Building the Kantorovich potential of three electrons on 8 sites of a body-centred cubic lattice

A finite lattice model has three electrons, at most one per site. With coordinates in units of 1/√3, the sites are A (2,2,0), B (1,1,1), C (2,0,2), D (0,2,2), E (1,1,3), F (2,2,4), G (0,4,4), H (2,4,4). The softened Coulomb pair energy 120/√(r² + 2) is rounded to w = 69, 66, 56, 50, 49, 44, 42, 41, 38 at squared distances r² = 1, 4/3, 8/3, 11/3, 4, 16/3, 19/3, 20/3, 8. The mean occupations are ρ = A 0.5, B 0.75, C 0.45, D 0.35, E 0.2, F 0.25, G 0.3, H 0.2. A plan is a mixture of configurations (lists of occupied sites) with these means, and V is the least mean repulsion of any plan. No quantum state with these occupations has less.

The pair energies are
   B  C  D  E  F  G  H
A 69 56 56 50 44 38 41
B    69 69 66 50 42 42
C       56 69 56 38 41
D          69 56 56 49
E             69 50 50
F                56 66
G                   66

Given any potential u on the sites, call a configuration's repulsion minus its sum of u its net energy. If c is the lowest of the 56 net energies, averaging gives V ≥ c + Σ u_i ρ_i. Start from u = 0. The lowest configuration is ACG, so V ≥ c = 56 + 38 + 38 = 132.

If every lowest configuration has at most k electrons in a set S, but ρ(S) > k, raising u on S by δ gains δ(ρ(S) − k), until a fuller configuration ties. Each step scans many sets for an S with a large gain. It lists the configurations that are lowest, then one that ties with them soonest and its present net energy. A site written twice counts double, and is raised by 2δ.
1. S = BD has ρ = 1.1 but gets none from ACG. ADH has 1 there, at 146, so δ = 14. Now u = (0, 14, 0, 14, 0, 0, 0, 0), c = 132, V ≥ 147.4.
2. S = ABCDE has ρ = 2.25 but gets 2 from ACG, ADH, BDH, CDH. ACD has 3 there, at 168 − 14 = 154, so δ = 22. Now u = (22, 36, 22, 36, 22, 0, 0, 0), c = 88, V ≥ 152.9.
3. S = EF has ρ = 0.45 but gets none from ACD, ACG, ADH, BDH, CDH. AEG has 1 there, at 138 − 22 − 22 = 94, so δ = 6. Now u = (22, 36, 22, 36, 28, 6, 0, 0), c = 88, V ≥ 155.6.
4. S = BCEF has ρ = 1.65 but gets at most 1 from ACD, ACG, ADH, AEG, BDH, CDH. BCG has 2 there, at 149 − 36 − 22 = 91, so δ = 3. Now u = (22, 39, 25, 36, 31, 9, 0, 0), c = 85, V ≥ 157.55.
5. S = ABF has ρ = 1.5 but gets at most 1 from ACD, ACG, AEG, BCG, BDH, CDH. ABG has 2 there, at 149 − 22 − 39 = 88, so δ = 3. Now u = (25, 42, 25, 36, 31, 12, 0, 0), c = 82, V ≥ 159.05.
6. S = ABCEFH has ρ = 2.35 but gets 2 from ABG, ACD, ACG, AEG, BCG, BDH. ABF has 3 there, at 163 − 25 − 42 − 12 = 84, so δ = 2. Now u = (27, 44, 27, 36, 33, 14, 0, 2), c = 78, V ≥ 159.75.
7. S = CEFH has ρ = 1.1 but gets at most 1 from ABF, ABG, ACD, ACG, AEG, BCG, BDH. AEH has 2 there, at 141 − 27 − 33 − 2 = 79, so δ = 1. Now u = (27, 44, 28, 36, 34, 15, 0, 3), c = 77, V ≥ 159.85.
8. S = BCDDEEFFG has ρ = 3.1 but gets at most 3 from ABF, ACD, ACG, AEG, AEH, BCG, BCH, BDH, BEH. ADE has 4 there, at 175 − 27 − 36 − 34 = 78, so δ = 1. Now u = (27, 45, 29, 38, 36, 17, 1, 3), c = 74, V ≥ 159.95.

The lowest configurations can now be mixed into ρ, and such a plan attains the bound:
probability | configuration | repulsion | sum of u
0.3 | BCG | 69 + 42 + 38 = 149 | 75
0.25 | ABF | 69 + 44 + 50 = 163 | 89
0.15 | ACD | 56 + 56 + 56 = 168 | 94
0.1 | ADE | 56 + 50 + 69 = 175 | 101
0.1 | BDH | 69 + 42 + 49 = 160 | 86
0.1 | BEH | 66 + 42 + 50 = 158 | 84
Hence V = 0.3·149 + 0.25·163 + 0.15·168 + 0.1·175 + 0.1·160 + 0.1·158 = 159.95, which is 54.15 below the mean field, Σ_{i<j} w_ij ρ_i ρ_j = 214.1. Relative to that 54.15, the gap was 52% initially, 13% after step 2, 4.4% after step 4, 0.37% after step 6 and 0.18% after step 7.

An error in the potential leaves the bound valid, at this price:
change | a lowest configuration | change in c | change in Σ u_i ρ_i | loss
u_B + 5 | ABF | −5 | 3.75 | 1.25
u_B − 5 | ACD | 0 | −3.75 | 3.75
u_C + 5 | ACD | −5 | 2.25 | 2.75
u_C − 5 | ABF | 0 | −2.25 | 2.25
u_G + 5 | AEG | −5 | 1.5 | 3.5
u_G − 5 | ABF | 0 | −1.5 | 1.5
u_E + 5 | ADE | −5 | 1 | 4
u_E − 5 | ABF | 0 | −1 | 1